Spectral gap of a quantum graph with 14 vertices and 21 wires

The wires are AB, AC, AD, AJ, BK, BM, CE, CF, DG, DH, EF, EH, EI, FG, FI, GJ, HK, HL, IK, JL, LN of length 1. The Hamiltonian is −d²/dx², with ψ continuous and outgoing slopes that add up to zero at each vertex, so λ₁ = 0. Bound the gap λ₂. Does an extra wire raise it or lower it?

Bounds are rounded outwards (lower ones down, upper ones up). Percentages and ratios come from the printed bounds.

Cutting BM or LN disconnects the graph, so rearrangement compares it only with an interval of the same length 21 (Nicaise): λ₂ ≥ π²/441 ≥ 0.0223.

From above, take ψ linear on each wire, with A = 0, B = −3, C = −1, D = 1, E = −1, F = −1, G = 1, H = 1, I = −2, J = 3, K = −2, L = 5, M = −4, N = 7.

wire | ℓ | ∫ψ′² | ∫ψ | ∫ψ²
AB | 1 | 9 | −3/2 | 3
AC | 1 | 1 | −1/2 | 1/3
AD | 1 | 1 | 1/2 | 1/3
AJ | 1 | 9 | 3/2 | 3
BK | 1 | 1 | −5/2 | 19/3
BM | 1 | 1 | −7/2 | 37/3
CE | 1 | 0 | −1 | 1
CF | 1 | 0 | −1 | 1
DG | 1 | 0 | 1 | 1
DH | 1 | 0 | 1 | 1
EF | 1 | 0 | −1 | 1
EH | 1 | 4 | 0 | 1/3
EI | 1 | 1 | −3/2 | 7/3
FG | 1 | 4 | 0 | 1/3
FI | 1 | 1 | −3/2 | 7/3
GJ | 1 | 4 | 2 | 13/3
HK | 1 | 9 | −1/2 | 1
HL | 1 | 16 | 3 | 31/3
IK | 1 | 0 | −2 | 4
JL | 1 | 4 | 4 | 49/3
LN | 1 | 4 | 6 | 109/3
all | 21 | 69 | 5/2 | 108

With its mean removed, λ₂ ≤ 69/(108 − (5/2)²/21) = 5796/9047 ≤ 0.6407.

On all such functions, ∫ψ′² − 0.63∫ψ² has the diagonal (3.16, 2.37, 2.37, 2.37, 3.16, 3.16, 2.37, 3.16, 2.37, 2.37, 2.37, 2.37, 0.79, 0.79) and the off-diagonals −1.105 for ℓ = 1. Of its pivots 3.16, 1.98, 1.91, 1.80, 2.48, 1.20, 0.070, −57.2, 5.29, 2.04, 1.80, 1.65, 0.133, 0.013, one is negative, so these functions' gap exceeds 0.63. The rest of a general ψ vanishes at the vertices, adds its energy without a cross term, and costs at least π². By Cauchy–Schwarz, 1/λ₂ ≤ 1/0.63 + 1/π², so λ₂ ≥ 0.5921. Dividing the wires into equal elements, the same two arguments give:

length | nodes | lower | upper | width/upper | time
1 | 14 | 0.597 | 0.636 | 6.1% | 2 ms
1/2 | 35 | 0.6030 | 0.6125 | 1.6% | 3 ms
1/4 | 77 | 0.6043 | 0.6067 | 0.40% | 7 ms
1/8 | 161 | 0.60468 | 0.60527 | 0.097% | 20 ms

On a wire of length ℓ, a solution of energy k² is fixed by its end values, which allows an exact count. The number of levels below k² is Σ⌊kℓ/π⌋ plus the number of negative Gaussian pivots of the vertex matrix with diagonal Σ cot kℓ and off-diagonals −1/sin kℓ.

Here every kℓ is below π, so only the pivots count.

k | pivots, A to N | count
0.77768 | 4.06, 2.55, 2.45, 2.30, 3.18, 1.51, 0.0038, −1894, 6.60, 2.59, 2.29, 2.11, 0.162, 6.7×10⁻⁶ | 1
0.77769 | 4.06, 2.55, 2.45, 2.30, 3.18, 1.51, 0.0035, −2036, 6.60, 2.59, 2.29, 2.11, 0.162, −4.2×10⁻⁵ | 2

The count alone gives 0.604786 ≤ λ₂ ≤ 0.604802, and its lower bound is 27 times the first one.

An extra wire adds both a connection and some length. The same count is repeated for four of the 91 pairs of vertices, starting where the trial ψ differs most.

added | ℓ | trial ψ at its vertices | new λ₂ ≥ | new λ₂ ≤ | change of midpoint
MN | 1 | −4, 7 | 0.53560 | 0.53561 | −11%
MN | 3 | −4, 7 | 0.31078 | 0.31079 | −49%
MN | 8 | −4, 7 | 0.11445 | 0.11446 | −81%
AM | 1 | 0, −4 | 0.62093 | 0.62094 | +2.7%
AM | 3 | 0, −4 | 0.39722 | 0.39723 | −34%
AM | 8 | 0, −4 | 0.13174 | 0.13175 | −78%
BF | 1 | −3, −1 | 0.58821 | 0.58822 | −2.7%
BF | 3 | −3, −1 | 0.50935 | 0.50936 | −16%
BF | 8 | −3, −1 | 0.16937 | 0.16938 | −72%
CI | 1 | −1, −2 | 0.58679 | 0.58680 | −3.0%
CI | 3 | −1, −2 | 0.48758 | 0.48759 | −19%
CI | 8 | −1, −2 | 0.16396 | 0.16397 | −73%

Among these, the largest rise is 2.7%, for AM of length 1, and the largest fall is 81%, for MN of length 8.